Ground-state bootstrap of three planar rotors with nematic coupling

The angles φⱼ have period 2π, and nⱼ = −i ∂/∂φⱼ has no cut-off. H = n₁² + n₂² + n₃² + V, with
  V = −4 cos 2φ₁ − 4 cos 2φ₂ − 4 cos 2φ₃ − cos(2φ₁ − 2φ₃) − cos(2φ₁ − 2φ₂) − cos(2φ₂ − 2φ₃).
Bound the ground energy E₀ on both sides.

Bounds are rounded outwards (lower ones down, upper ones up). Gaps and growth factors come from the printed numbers.

The ground state is invariant under φ₃ → φ₃ + π, φ₂ → φ₂ + π, φ₁ → φ₁ + π, (φ₁, φ₂, φ₃) → (−φ₁, −φ₂, −φ₃), (φ₂, φ₃) → (φ₃, φ₂) and (φ₁, φ₂) → (φ₂, φ₁). For an angle θ, write i[H, θ] = 2κm with [θ, m] = i, and V′ = i[m, V]. The stationarity of m sin tθ is the recursion 2κt⟨m cos tθ m⟩ = ⟨V′ sin tθ⟩ − ½κt³⟨cos tθ⟩. For instance, at t = 1:
  θ = 2φ₁: κ = 4, m = 0.5n₁, V′ = 4 sin 2φ₁ + sin(2φ₁ − 2φ₃) + sin(2φ₁ − 2φ₂)
    ⟨m cos θ m⟩ = (4 − 4⟨cos 2φ₁⟩ + ⟨cos 2φ₂⟩ + ⟨cos 2φ₃⟩ − 4⟨cos 4φ₁⟩ − ⟨cos(4φ₁ − 2φ₃)⟩ − ⟨cos(4φ₁ − 2φ₂)⟩)/16
  θ = 2φ₁ − 2φ₃: κ = 8, m = 0.25n₁ − 0.25n₃, V′ = 2 sin 2φ₁ − 2 sin 2φ₃ + sin(2φ₁ − 2φ₃) + 0.5 sin(2φ₁ − 2φ₂) + 0.5 sin(2φ₂ − 2φ₃)
    ⟨m cos θ m⟩ = (2 + 4⟨cos 2φ₁⟩ + 4⟨cos 2φ₃⟩ − 16⟨cos(2φ₁ − 2φ₃)⟩ + ⟨cos(2φ₁ − 2φ₂)⟩ + ⟨cos(2φ₂ − 2φ₃)⟩ − 4⟨cos(4φ₁ − 2φ₃)⟩ − 4⟨cos(2φ₁ − 4φ₃)⟩ − 2⟨cos(4φ₁ − 4φ₃)⟩ − ⟨cos(4φ₁ − 2φ₂ − 2φ₃)⟩ − ⟨cos(2φ₁ + 2φ₂ − 4φ₃)⟩)/64

For a real periodic F, H is the local energy ε = (H exp F)/exp F plus a positive form in the operators ∂ⱼ − ∂ⱼF. Take
  F = 0.62 cos 2φ₁ + 0.62 cos 2φ₂ + 0.62 cos 2φ₃ + 0.07 cos(2φ₁ − 2φ₃) + 0.07 cos(2φ₁ − 2φ₂) + 0.07 cos(2φ₂ − 2φ₃)
  ∂₁F = −1.24 sin 2φ₁ − 0.14 sin(2φ₁ − 2φ₃) − 0.14 sin(2φ₁ − 2φ₂)
  ∂₂F = −1.24 sin 2φ₂ + 0.14 sin(2φ₁ − 2φ₂) − 0.14 sin(2φ₂ − 2φ₃)
  ∂₃F = −1.24 sin 2φ₃ + 0.14 sin(2φ₁ − 2φ₃) + 0.14 sin(2φ₂ − 2φ₃)
  ε = −2.3652 − 1.8672 cos 2φ₁ − 1.8672 cos 2φ₂ − 1.8672 cos 2φ₃ + 0.7688 cos 4φ₁ − 0.4596 cos(2φ₁ − 2φ₃) − 0.4596 cos(2φ₁ − 2φ₂) + 0.7688 cos 4φ₂ − 0.4596 cos(2φ₂ − 2φ₃) + 0.7688 cos 4φ₃ + 0.1736 cos(4φ₁ − 2φ₃) + 0.1736 cos(4φ₁ − 2φ₂) + 0.1736 cos(2φ₁ − 4φ₃) + 0.1736 cos(2φ₁ − 4φ₂) + 0.1736 cos(4φ₂ − 2φ₃) + 0.1736 cos(2φ₂ − 4φ₃) + 0.0196 cos(4φ₁ − 4φ₃) + 0.0196 cos(4φ₁ − 2φ₂ − 2φ₃) + 0.0196 cos(4φ₁ − 4φ₂) + 0.0196 cos(2φ₁ + 2φ₂ − 4φ₃) + 0.0196 cos(2φ₁ − 4φ₂ + 2φ₃) + 0.0196 cos(4φ₂ − 4φ₃)
A sum of squares proves ε ≥ −7.2, so E₀ ≥ −7.2.

At level L, an operator O combines products of up to L of V's exponentials, and of up to L − 1 with one nⱼ. Every state has ⟨O†O⟩ ≥ 0, and the ground state is stationary and has ⟨O†[H, O]⟩ ≥ 0 too. The least and greatest ⟨H⟩ that they allow bound E₀, by exactly checked semidefinite duals. The gap is from the lower bound to the best trial energy, relative to the energy gained from V, −E₀ ≈ 5.84.

L | operators | lower, from ⟨O†O⟩ alone | lower | upper | gap | seconds
1 | 16 | −7.05 | −6.70 | none | 0.15 | 0.2
2 | 94 | −5.98 | −5.8489 | −3.65 | 0.0017 | 3

Trial states give E₀ ≤ −5.795 (a product state) and E₀ ≤ −5.8391 (all |nⱼ| ≤ 9). With constraints left out at level 2:

restriction | lower | distance from the best trial energy grows by
no exponential multiplies an nⱼ | −6.09 | ×26
only multiples of one term's angle | −5.862 | ×2.3
⟨O†[H, O]⟩ ≥ 0 only at level 1, stationarity kept | −5.97 | ×13
no product of two exponentials | −6.02 | ×18
no new operator uses 2φ₁, 2φ₂ or 2φ₃ | −6.18 | ×35

The constraints bound other means too. The last two columns are uncertified.

mean of | certified at level 2, with ⟨H⟩ ≤ the trial energy | an optimum of ⟨O†O⟩ ≥ 0 at level 1 | product state
cos(2φ₁ − 2φ₂) | [0.478, 0.506] | 0.52 | 0.46
cos 2φ₁ | [0.669, 0.690] | 0.70 | 0.68
n₁² | [1.20, 1.32] | 0.96 | 1.23
n₁n₂ | [−0.094, −0.079] | −0.069 | 0 within 10⁻⁴

Second-order perturbation theory gives −6.188, which is provably too low. The harmonic approximation min V + ½Σω, with min V ≈ −15 and ω ≈ 5.66, 7.48, 7.48, gives −4.69, which is provably too high.